30 free fermions in a nonomino

· · A · ·
· · B C D
E F G · ·
H I · · ·

A to I are unit squares. Spinless fermions fill the lowest 30 levels λₙ of the continuum −∇² in their union, which has hard walls. Bound each level and the total energy. Which level is sin πx sin πy?

Bounds are rounded outwards (lower ones down, upper ones up). Gaps and percentages come from the printed bounds.

With area 9, the Li–Yau bound on the sum is 2π×30²/9 ≥ 628.3. Cutting the region into rectangles, and freeing each side that isn't entirely wall, lowers every level. A rectangle's levels are π² times the sum of (half-waves/length)² along x and y:

piece | size | hard on | levels/π²
A | 1×1 | left, right, top | 1 + (1/2)² = 5/4; 1 + (3/2)² = 13/4; 2² + (1/2)² = 17/4; too high: 2² + (3/2)² = 25/4
B | 1×1 | left | (1/2)² + 0 = 1/4; (1/2)² + 1 = 5/4; (3/2)² + 0 = 9/4; (3/2)² + 1 = 13/4; (1/2)² + 2² = 17/4; too high: (3/2)² + 2² = 25/4
CD | 2×1 | right, bottom, top | (1/4)² + 1 = 17/16; (3/4)² + 1 = 25/16; (5/4)² + 1 = 41/16; (1/4)² + 2² = 65/16; (7/4)² + 1 = 65/16; (3/4)² + 2² = 73/16; too high: (5/4)² + 2² = 89/16
EFHI | 2×2 | left, bottom, top | (1/4)² + (1/2)² = 5/16; (3/4)² + (1/2)² = 13/16; (1/4)² + 1 = 17/16; (3/4)² + 1 = 25/16; (5/4)² + (1/2)² = 29/16; (1/4)² + (3/2)² = 37/16; (5/4)² + 1 = 41/16; (3/4)² + (3/2)² = 45/16; (7/4)² + (1/2)² = 53/16; (5/4)² + (3/2)² = 61/16; (1/4)² + 2² = 65/16; (7/4)² + 1 = 65/16; (3/4)² + 2² = 73/16; too high: (7/4)² + (3/2)² = 85/16
G | 1×1 | right, bottom | (1/2)² + (1/2)² = 1/2; (1/2)² + (3/2)² = 5/2; (3/2)² + (1/2)² = 5/2; (3/2)² + (3/2)² = 9/2; too high: (1/2)² + (5/2)² = 13/2

Hard partitions raise every level:

piece | size | levels/π²
ABG | 1×3 | 1 + (1/3)² = 10/9; 1 + (2/3)² = 13/9; 1 + 1 = 2; 1 + (4/3)² = 25/9; 1 + (5/3)² = 34/9; 2² + (1/3)² = 37/9; 2² + (2/3)² = 40/9; 1 + 2² = 5; 2² + 1 = 5; 2² + (4/3)² = 52/9; too high: 1 + (7/3)² = 58/9
CD | 2×1 | (1/2)² + 1 = 5/4; 1 + 1 = 2; (3/2)² + 1 = 13/4; (1/2)² + 2² = 17/4; 1 + 2² = 5; 2² + 1 = 5; (3/2)² + 2² = 25/4; too high: (5/2)² + 1 = 29/4
EFHI | 2×2 | (1/2)² + (1/2)² = 1/2; (1/2)² + 1 = 5/4; 1 + (1/2)² = 5/4; 1 + 1 = 2; (1/2)² + (3/2)² = 5/2; (3/2)² + (1/2)² = 5/2; 1 + (3/2)² = 13/4; (3/2)² + 1 = 13/4; (1/2)² + 2² = 17/4; 2² + (1/2)² = 17/4; (3/2)² + (3/2)² = 9/2; 1 + 2² = 5; 2² + 1 = 5; (3/2)² + 2² = 25/4; 2² + (3/2)² = 25/4; too high: (1/2)² + (5/2)² = 13/2

Crouzeix–Raviart levels μₙ on triangles of diameter at most h give 1/λₙ ≤ 1/μₙ + (0.1893h)² (Liu). This proves λ₃₂ ≥ 59.3, which lets the Lehmann–Goerisch method turn 31 piecewise polynomial Ritz functions into lower bounds. Level by level, there are four lower bounds and two upper ones:

n | ≥ cut | ≥ enclosing 5×4 box | ≥ Liu | ≥ Lehmann | ≤ Ritz | ≤ partitioned
1 | 2.46 | 1.01 | 4.66 | 4.67698 | 4.67699 | 4.94
2 | 3.08 | 2.19 | 7.62 | 7.68518 | 7.68522 | 10.97
3 | 4.93 | 2.86 | 9.91 | 9.97012 | 9.97015 | 12.34
4 | 8.01 | 4.04 | 12.06 | 12.09719 | 12.09721 | 12.34
5 | 10.48 | 4.16 | 12.27 | 12.31362 | 12.31363 | 12.34
6 | 10.48 | 5.94 | 12.98 | 13.04402 | 13.04405 | 14.26
7 | 12.33 | 6.02 | 15.72 | 15.79832 | 15.79834 | 19.74
8 | 12.33 | 6.93 | 18.05 | 18.13920 | 18.13921 | 19.74
9 | 15.42 | 7.13 | 19.64 | 19.73920 | 19.73921 | 19.74
10 | 15.42 | 8.78 | 22.42 | 22.56465 | 22.56468 | 24.68
11 | 17.88 | 9.10 | 24.37 | 24.49739 | 24.49741 | 24.68
12 | 22.20 | 10.26 | 25.57 | 25.75723 | 25.75727 | 27.42
13 | 22.82 | 10.48 | 25.83 | 26.01506 | 26.01509 | 32.08
14 | 24.67 | 11.44 | 28.54 | 28.75820 | 28.75823 | 32.08
15 | 24.67 | 11.86 | 31.30 | 31.55635 | 31.55640 | 32.08
16 | 25.29 | 12.33 | 34.00 | 34.31580 | 34.31589 | 37.29
17 | 25.29 | 13.42 | 34.65 | 34.94050 | 34.94055 | 40.58
18 | 27.75 | 14.82 | 36.18 | 36.55986 | 36.55999 | 41.95
19 | 32.07 | 15.42 | 38.71 | 39.13066 | 39.13091 | 41.95
20 | 32.07 | 15.81 | 40.61 | 40.98692 | 40.98719 | 41.95
21 | 32.69 | 16.18 | 41.66 | 41.99693 | 41.99723 | 43.87
22 | 37.62 | 16.67 | 42.37 | 42.78548 | 42.78578 | 44.42
23 | 40.09 | 17.00 | 43.45 | 43.89548 | 43.89566 | 49.35
24 | 40.09 | 18.97 | 44.68 | 45.11826 | 45.11860 | 49.35
25 | 40.09 | 19.73 | 47.11 | 47.59710 | 47.59753 | 49.35
26 | 40.09 | 19.76 | 47.42 | 47.92526 | 47.92567 | 49.35
27 | 41.94 | 19.96 | 48.81 | 49.34757 | 49.34812 | 49.35
28 | 41.94 | 21.73 | 48.81 | 49.34757 | 49.34812 | 49.35
29 | 44.41 | 21.81 | 51.53 | 52.21109 | 52.21200 | 57.03
30 | 45.03 | 22.60 | 53.45 | 54.19680 | 54.19812 | 61.69

Below, bracketing sums the cut and partitioned columns, and the finer Liu row and the last row sum theirs. The other rows are separate runs. Rows with a polynomial degree use Lehmann–Goerisch and Ritz, on meshes that are plain or graded towards the re-entrant corners. Liu's totals are compared with the last upper bound.

method | size | total ≥ | total ≤ | gap/upper | time
bracketing | 5 and 3 pieces | 753 | 1007 | 25% | –
Liu, h = 0.25 | 828 edges | 819.6 | – | 12% | 90 ms
Liu, h = 0.063 | 13680 edges | 924.3 | – | 0.93% | 2.7 s
degree 2 | 253 functions | no bound, as Ritz value 31 is 61.83 | 955.2 | – | 20 ms
degree 3 | 595 functions | 908 | 936 | 3.0% | 60 ms
degree 3, graded | 1003 functions | 916 | 935 | 2.0% | 0.1 s
degree 5, graded | 4031 functions | 932.9679 | 932.9745 | 0.00071% | 0.4 s

The function sin πx sin πy vanishes on every grid line, so 2π² = 19.739… is an exact level. Only the enclosure of λ₉ contains it, so it is that level, and simple. It has 9 nodal domains, which is all that Courant's theorem allows.